11 repelling beads joined by 11 springs

Classical beads a to k move in three dimensions. Each of the springs ab, bc, bj, bk, cd, ci, de, di, ef, eg, eh has the energy r²/2, and each of the 55 pairs of beads adds 1/r, r being their distance. Springs can cross. Enclose the lowest energy E₀.

Bounds are rounded outwards (lower ones down, upper ones up), the best c down, and energies in other dimensions up. Unless stated otherwise, gaps come from the printed bounds.

For any w > 0, 1/r ≥ m(w) − wr²/2 with m = (3/2)w^(1/3), and equality at w = 1/r³. Giving each pair a weight w leaves Σ m(w) plus a quadratic form in the positions, with the matrix Ω = L − L(w), where L is the springs' graph Laplacian and L(w) that of the weights. So Ω ⪰ 0 proves E₀ ≥ Σ m(w).

Equal weights. The degrees are 1, 4, 3, 3, 4, 1, 1, 1, 2, 1, 1, and det(λ − L) = λ(λ − 1)⁴(λ³ − 9λ² + 20λ − 3)(λ³ − 9λ² + 22λ − 11). Its lowest nonzero root, 0.1615, must cover the eigenvalue 11w of L(w), so w = 0.01468 (rounded down) and E₀ ≥ 20.20.

Paths. There are 11, 16, 13, 6, 9 pairs at graph distances D = 1, 2, 3, 4, 5. Try w = c/D³. By Cauchy–Schwarz a pair's r² is at most D times the sum of r² along a shortest path, so it loads each spring there by c/D², shared equally among such paths. The loads, divided by c, are
bc de: 1 + 5/4 + 7/9 + 6/16 + 9/25 = 3.7628
cd: 1 + 2/4 + 7/9 + 6/16 + 9/25 = 3.0128
ab bj bk ef eg eh: 1 + 3/4 + 2/9 + 1/16 + 3/25 = 2.1547
ci di: 1 + 1/4 + 3/9 = 1.5833
Loads up to 1 keep Ω ⪰ 0, so c ≈ 0.2658. The unrounded c gives m ≈ 0.9644, 0.4822, 0.3215, 0.2411, 0.1929 and E₀ ≥ 25.68. Testing Ω directly allows c = 0.3571, for 28.34.

Free weights. E is convex in the Gram matrix of the beads, so its minimum in 10 dimensions is easy to find, and its unrounded distances give the best w, here rounded down.
pairs | D | r | w | m | r in 3D
ab bj bk ef eg eh | 1 | 1.291 | 0.465 | 1.16210 | 1.29
bc de | 1 | 1.749 | 0.186 | 0.85624 | 1.75
cd | 1 | 1.565 | 0.261 | 0.95860 | 1.57
ci di | 1 | 1.063 | 0.832 | 1.41080 | 1.06
ac cj ck df dg dh | 2 | 2.657 | 0.0532 | 0.56415 | 2.66
aj ak fg fh gh jk | 2 | 1.913 | 0.142 | 0.78257 | 1.91
bd ce | 2 | 3.306 | 0.0276 | 0.45331 | 3.31
bi ei | 2 | 2.691 | 0.0512 | 0.55699 | 2.69
ad cf cg ch dj dk | 3 | 4.124 | 0.0142 | 0.36323 | 4.07–4.16
ai fi gi hi ij ik | 3 | 3.522 | 0.0228 | 0.42534 | 3.43–3.70
be | 3 | 5.031 | 0.00785 | 0.29811 | 5.04
ae bf bg bh ej ek | 4 | 5.800 | 0.00512 | 0.25853 | 5.68–5.87
af ag ah fj fk gj gk hj hk | 5 | 6.544 | 0.00356 | 0.22904 | 6.08–6.79
Ω has the diagonal 0.145, 2.317, 1.491, 1.491, 2.317, 0.145, 0.145, 0.145, 0.097, 0.145, 0.145, and exact elimination finds only the positive pivots 0.145, 0.343, 0.359, 0.469, 1.26, 0.002, 0.002, 0.0008, 0.0008, 0.002. So E₀ ≥ 31.208. Weights of 14 digits (0.01 s) give 31.2333, and with the best of 150 descents in 3D,
31.2333 ≤ E₀ ≤ 31.2394.

Relative to the upper bound, the gap is 35% with equal weights, 18% with paths, 9.3% with the best c and 0.020% with free weights. The relaxed optimum spans 6 dimensions (numerically), with Σx² = 74.5, 1.83, 1.83, 1.83, 1.83, 0.997 along its principal axes. The trial has Σx² = 74.8, 4.54, 3.66. Of the gap, from unrounded values, 0.6% is the quadratic form Ω, and the tangents lose 99.4%, led by the rows of ai (57.6%), af (30.8%) and ae (6.2%). The best energies found in 1D (38.1884) and in 2D (31.5733) obey the same bound.